Sums of squares for the gap of a 6-state chain with a matrix-product ground state

On an infinite chain with the states |0⟩, |1⟩, |2⟩, |3⟩, |4⟩, |5⟩, Ω has amplitudes ⋯A(s₁)A(s₂)⋯, where
A(0) = [[0,0,1], [1,0,0], [0,−1,0]]
A(1) = [[0,0,0], [2,0,0], [0,1,0]]
A(2) = [[0,0,0], [0,0,2], [0,0,0]]
A(3) = [[0,0,0], [0,2,0], [0,0,0]]
A(4) = [[0,0,0], [0,0,0], [1,0,0]]
A(5) = [[0,0,0], [0,0,0], [0,0,1]]
In H = Σhᵢ, each h projects 2 adjacent sites on the kernel of their density matrix in Ω. Bound the bulk gap Δ.

All bounds are rounded outwards (lower ones down, upper ones up). The percentage width comes from the printed bounds, as does the percentage after “at least”, which is rounded down.

The entries of A(s₁)A(s₂) give the 2-site states that occur in Ω:
(1,1): |04⟩
(1,2): −|00⟩ + |01⟩
(1,3): |05⟩
(2,1): 2|24⟩ + 2|30⟩ + 4|31⟩
(2,2): −2|20⟩ + 2|21⟩ + 4|33⟩
(2,3): |00⟩ + 2|10⟩ + 2|25⟩ + 4|32⟩
(3,1): −|00⟩ − 2|01⟩ + |10⟩ + 2|11⟩ + |54⟩
(3,2): −2|03⟩ + 2|13⟩ − |50⟩ + |51⟩
(3,3): −2|02⟩ + 2|12⟩ + |40⟩ + |55⟩
They span 9 of 36 dimensions. Products of length 2 span all 3×3 matrices and 3 sites have exactly 9 zero-energy states. So on any longer stretch those differ only by their end indices, and Ω is the infinite chain's only one. The range of h, split into the parts P that it does not mix, is the orthogonal complement, spanned by these orthogonal vectors (squared norms in brackets):
P₁: φ₁ = |14⟩ (1); φ₂ = |15⟩ (1); φ₃ = |22⟩ (1); φ₄ = |23⟩ (1); φ₅ = |34⟩ (1); φ₆ = |35⟩ (1); φ₇ = |41⟩ (1); φ₈ = |42⟩ (1); φ₉ = |43⟩ (1); φ₁₀ = |44⟩ (1); φ₁₁ = |45⟩ (1); φ₁₂ = |52⟩ (1); φ₁₃ = |53⟩ (1)
P₂: φ₁₄ = |10⟩ − |25⟩ − |54⟩ (3); φ₁₅ = |11⟩ + 2|25⟩ − |32⟩ − 2|54⟩ (10); φ₁₆ = 4|10⟩ − 3|11⟩ + 2|25⟩ − 3|32⟩ + 2|54⟩ (42); φ₁₇ = 70|00⟩ + 70|01⟩ + 25|10⟩ + 74|11⟩ − 12|25⟩ − 24|32⟩ + 37|54⟩ (17990)
P₃: φ₁₈ = |02⟩ + |12⟩ (2); φ₁₉ = |40⟩ − |55⟩ (2); φ₂₀ = |02⟩ − |12⟩ + 2|40⟩ + 2|55⟩ (10)
P₄: φ₂₁ = |03⟩ + |13⟩ (2); φ₂₂ = |50⟩ + |51⟩ (2); φ₂₃ = |03⟩ − |13⟩ − 2|50⟩ + 2|51⟩ (10)
P₅: φ₂₄ = |20⟩ + |21⟩ (2); φ₂₅ = |20⟩ − |21⟩ + |33⟩ (3)
P₆: φ₂₆ = |24⟩ − |30⟩ (2); φ₂₇ = |24⟩ + |30⟩ − |31⟩ (3)

The transfer map E(X) = ΣA(s)XA(s)ᵀ is [[0,0,1], [5,4,4], [1,2,1]] on X₁₁,X₂₂,X₃₃ and [[0,0,1], [1,0,0], [0,−1,0]] on X₁₂,X₂₃,X₃₁ (likewise transposed). From (x + 1)²(x − 6)(x² + x + 1)(x² − x + 1)² = 0 its top eigenvalue is λ = 6, with left eigenvector L = diag(1, 1, 1) and right R = diag(2, 29, 12). The next in modulus is 1.00e^(±0.33πi), so the correlation length is 0.558.

Upper bound. Superpose, with phases zˣ = e^(ikx), the states in which site x has B in place of A, where B(0) = 4e₂₃ + 3e₃₁, B(1) = 2e₂₃ − e₃₁, B(2) = 0, B(3) = 0, B(4) = e₃₃, B(5) = 0 in matrix units eᵢⱼ. A term of H feels only the copies with B under it, and each φ with N ≠ 0 contributes:
φ | N = ⟨φ|BA + zAB⟩ | tr(N†LNR)/‖φ‖²
φ₁ | 2e₂₁ | 8
φ₂ | 2e₂₃ | 48
φ₇ | e₃₂ | 29
φ₁₀ | e₃₁ | 2
φ₁₁ | e₃₃ | 12
φ₁₄ | −2e₂₂ + (−1+3z)e₃₃ | 236/3 − 24 cos k
φ₁₅ | 2e₂₂ | 58/5
φ₁₆ | −14e₂₂ + (−4+12z)e₃₃ | 3802/21 − (192/7) cos k
φ₁₇ | 140ze₁₁ + 98e₂₂ + (185−135z)e₃₃ | 473558/8995 − (59940/1799) cos k
φ₁₉ | −e₃₂ | 29/2
φ₂₀ | −2e₃₂ | 58/5
φ₂₂ | 2ze₃₁ | 4
φ₂₃ | −8ze₃₁ | 64/5
φ₂₄ | 4ze₂₁ | 16
φ₂₅ | 8ze₂₁ | 128/3
φ₂₆ | −6ze₂₃ | 216
φ₂₇ | 6ze₂₃ | 144
The sum 884.5 − (21780/257) cos k, over λ²tr(LR) = 1548, is the energy per site: 0.6261 at k = π. Copies 0,1,2,3 sites apart overlap by 136/129, −16/129, −1/516, −53/6966, and the Fourier sum of all overlaps is the squared norm per site, 1.315. So Δ ≤ 0.477. The single mode Σₓe^(ikx)(Oₓ − ⟨O⟩)Ω with O = |0⟩⟨2| and k = π gives 0.687. Optimizing B on 1, 2 sites (45, 270 parameters, 0.2 s) gives Δ ≤ 0.449, 0.418 at k = π.

Lower bounds. Let εₘ be the least nonzero level of m consecutive terms with open ends. Terms more than 1 apart commute, so their products are ≥ 0, and ‖h‖ ≤ 1. Squaring the block and adding its translates, as Knabe did, then gives Δ ≥ (mεₘ − 1)/(m − 1), which no length below makes positive. More flexibly, a semidefinite program makes Σᵢⱼhᵢhⱼ/(m − |i − j|) − γΣhᵢ/m + Y⊗1 − 1⊗Y ≥ 0 on the block, where Y acts on the excited states of m − 1 terms, within each class of strings that they connect. Over all translates Y cancels and only distant products are missing, so H² ≥ γH and Δ ≥ γ.
m | largest matrix | εₘ ≥ | unknowns in Y | γ | seconds
2 | 27 | 0.1273 | 41 | fails (≈ −0.16) | 0.1
3 | 112 | 0.1231 | 1086 | 0.374 | 3

What mattered at m = 3. Each version of that inequality is limited by a worst block state (uncertified), whose products at distance 0, 1, … add up to about the best γ, in units of its energy. With Y = 0 it has 47, 51, 2% of its energy on successive terms, whereas Y forces equal shares.
version | % of its energy in the leading parts of h | products by distance | γ
Y = 0 | P₂: 81, P₁: 15, P₃: 4, the rest: <1 | 1.000, −1.320, 0.031 | none
no products beyond distance 1 | P₂: 81, P₃: 6, P₁: 5, P₅: 4, the rest: 4 | 1.000, −1.042 | none
full | P₂: 56, P₆: 17, P₁: 10, P₅: 8, the rest: 9 | 1.000, −0.766, 0.140 | 0.374
The best trial state puts 18, 36, 3, 3, 9, 31% of its energy in P₁, P₂, P₃, P₄, P₅, P₆.

So 0.374 ≤ Δ ≤ 0.418, a width of 11% of the upper bound. The level ε₃ ≤ 0.1232, with 45, 52, 3% of its energy on successive terms, lies at least 67% below Δ: the ends put it inside the bulk gap. A ring of 5 sites has gap 0.417 (uncertified).